Ground-state bootstrap of coupled anharmonic modes

On the whole of ℝ², with ħ = 1, H = 0.25p_x² + 0.5p_y² + V and
  V = 0.5x⁴ + y⁴ + 0.1x²y² − 0.5xy².
Bound the ground energy E₀ on both sides.

Bounds, including derived ones, are rounded outwards (lower ones down, upper ones up). Widths and growth factors come from the printed numbers, and keep two significant digits.

The ground state is invariant under y → −y. The partial derivatives of V are
  V_x = 2x³ + 0.2xy² − 0.5y²
  V_y = 0.2x²y + 4y³ − xy
Stationarity, ⟨[H, O]⟩ = 0, gives
  O = xp_x: ⟨p_x²⟩ = 4⟨x⁴⟩ + 0.4⟨x²y²⟩ − ⟨xy²⟩
  O = yp_y: ⟨p_y²⟩ = 0.2⟨x²y²⟩ + 4⟨y⁴⟩ − ⟨xy²⟩
  O = p_x: 2⟨x³⟩ + 0.2⟨xy²⟩ − 0.5⟨y²⟩ = 0
So E₀ = ⟨ε⟩, with ε = 1.5x⁴ + 0.3x²y² + 3y⁴ − 1.25xy².

Every state has ⟨O†O⟩ ≥ 0, and the ground state also has ⟨O†[H, O]⟩ ≥ 0, as O cannot lower its energy. For O = ∂_x + W, with a polynomial W, these are ⟨P⟩ ≥ 0 and ⟨N⟩ ≥ 0, where
  P = 2xV_x + W² − W_x, N = ½V_xx − 2WV_x + 0.25W_x² + 0.5W_y², and likewise in the other variables, with their own ⟨p²⟩ from above as the first term of P.

From below:
  O = ∂_x + 0.1 + 1.3x + 0.3x² − 0.7y²: P₁ = 4.09x⁴ − 0.02x²y² + 0.49y⁴ + 0.78x³ − 2.82xy² + 1.75x² − 0.14y² − 0.34x − 1.29
  O = ∂_y + 1.3y: P₂ = 0.2x²y² + 4y⁴ − xy² + 1.69y² − 1.3
  ε − 0.25P₁ − 0.5P₂ = 0.4775x⁴ + 0.205x²y² + 0.8775y⁴ − 0.195x³ − 0.045xy² − 0.4375x² − 0.81y² + 0.085x + 0.9725
This equals 0.7 + vᵀGv, where the positive pivots of G's Gaussian elimination show that it is a sum of squares:
  v = (y², x², x, 1), G = [0.8775, 0.1025, −0.0225, −0.405; 0.1025, 0.4775, −0.0975, −0.23; −0.0225, −0.0975, 0.0225, 0.0425; −0.405, −0.23, 0.0425, 0.2725], pivots ≈ 0.88, 0.47, 0.0026, 0.0038
Hence E₀ ≥ 0.7.

From above:
  O = ∂_x + 2.7x: N₃ = −10.8x⁴ − 1.08x²y² + 2.7xy² + 3x² + 0.1y² + 1.8225
  O = ∂_y + 2.7y: N₄ = −1.08x²y² − 21.6y⁴ + 5.4xy² + 0.1x² + 6y² − 0.5x + 3.645
  −ε − 0.2N₃ − 0.2N₄ = 0.66x⁴ + 0.132x²y² + 1.32y⁴ − 0.37xy² − 0.62x² − 1.22y² + 0.1x − 1.0935
This equals −1.57 + vᵀGv:
  v = (y², x², x, 1), G = [1.32, 0.066, −0.185, −0.61; 0.066, 0.66, 0, −0.35; −0.185, 0, 0.08, 0.05; −0.61, −0.35, 0.05, 0.4765], pivots ≈ 1.3, 0.66, 0.054, 0.021
Hence E₀ ≤ 1.57.

Give weight 1 to x and y and weight 2 to each momentum. Both conditions, for all O up to a total weight, and stationarity, for products of two such O, form a semidefinite program in the moments. Its least and greatest ⟨H⟩ bound E₀, and its duals are checked exactly. The width between the bounds is relative to the zero-point energy, E₀ − min V ≈ 1.00.

constraints | free moments | lower | upper | width | seconds
⟨V⟩ with position moments only | 8 | −0.0017 | none | — | 0.01
weight 2, without ⟨O†[H, O]⟩ ≥ 0 | 7 | 0.715 | none | — | 0.02
weight 2 (8 operators) | 10 | 0.715 | 1.469 | 0.75 | 0.04
weight 3 (16 operators) | 20 | 0.9983 | 1.037 | 0.039 | 0.07
weight 4 (30 operators) | 30 | 1.001603 | 1.00228 | 6.8×10⁻⁴ | 0.1
weight 5 (50 operators) | 48 | 1.00161970 | 1.00162069 | 9.9×10⁻⁷ | 0.4
weight 6 (80 operators) | 65 | 1.00161973 | 1.00161975 | 2.0×10⁻⁸ | 2

Trial states give E₀ ≤ 1.0036 (Hartree product) and E₀ ≤ 1.00161974 (44 oscillator states a variable). The bootstrap's upper bound passes the first at weight 4.

With constraints left out at weight 4, each bound's distance from the opposite end of the best interval, [1.00161973, 1.00161974], grows by the factor in brackets:

restriction | lower | upper
momenta appear in no product | 0.9936 (×480) | 1.451 (×680)
no O above weight 2 mixes variables | 1.00114 (×29) | 1.0083 (×10)
⟨O†[H, O]⟩ ≥ 0 only to weight 3, stationarity kept | 0.9986 (×180) | 1.037 (×54)
⟨O†O⟩ only to weight 3 | 0.9989 (×160) | 1.014 (×19)
no O of weight 4 acts on x | 1.0004 (×73) | 1.017 (×23)

The same constraints bound other means. The further columns are uncertified.

mean of | certified at weight 4 | a loose optimum at weight 2, without ⟨O†[H, O]⟩ ≥ 0 | Hartree product state
x | [0.09163, 0.09241] | 0.084 | 0.093
x² | [0.29002, 0.29084] | 0.38 | 0.29
y² | [0.28870, 0.28962] | 0.40 | 0.29
x²y² | [0.08453, 0.08528] | 0.15 | 0.084
x⁴ | [0.22716, 0.22743] | 0.16 | 0.23
p_x² | [0.90844, 0.90919] | 0.66 | 0.91

The covariance of x² and y² is in [0.0002, 0.0016], so they are correlated. O = y + 0.17xy − 0.01x²y − 0.09y³ has zero mean, ⟨O[H, O]⟩ ≤ 0.4479 and ⟨O²⟩ ≥ 0.2616, so E₁ − E₀ ≤ 1.713 (diagonalization gives 0.877). The harmonic approximation min V + ½Σω, with min V ≈ −0.0016 and ω ≈ 0.32, 0.71, gives 0.5134, which is provably too low.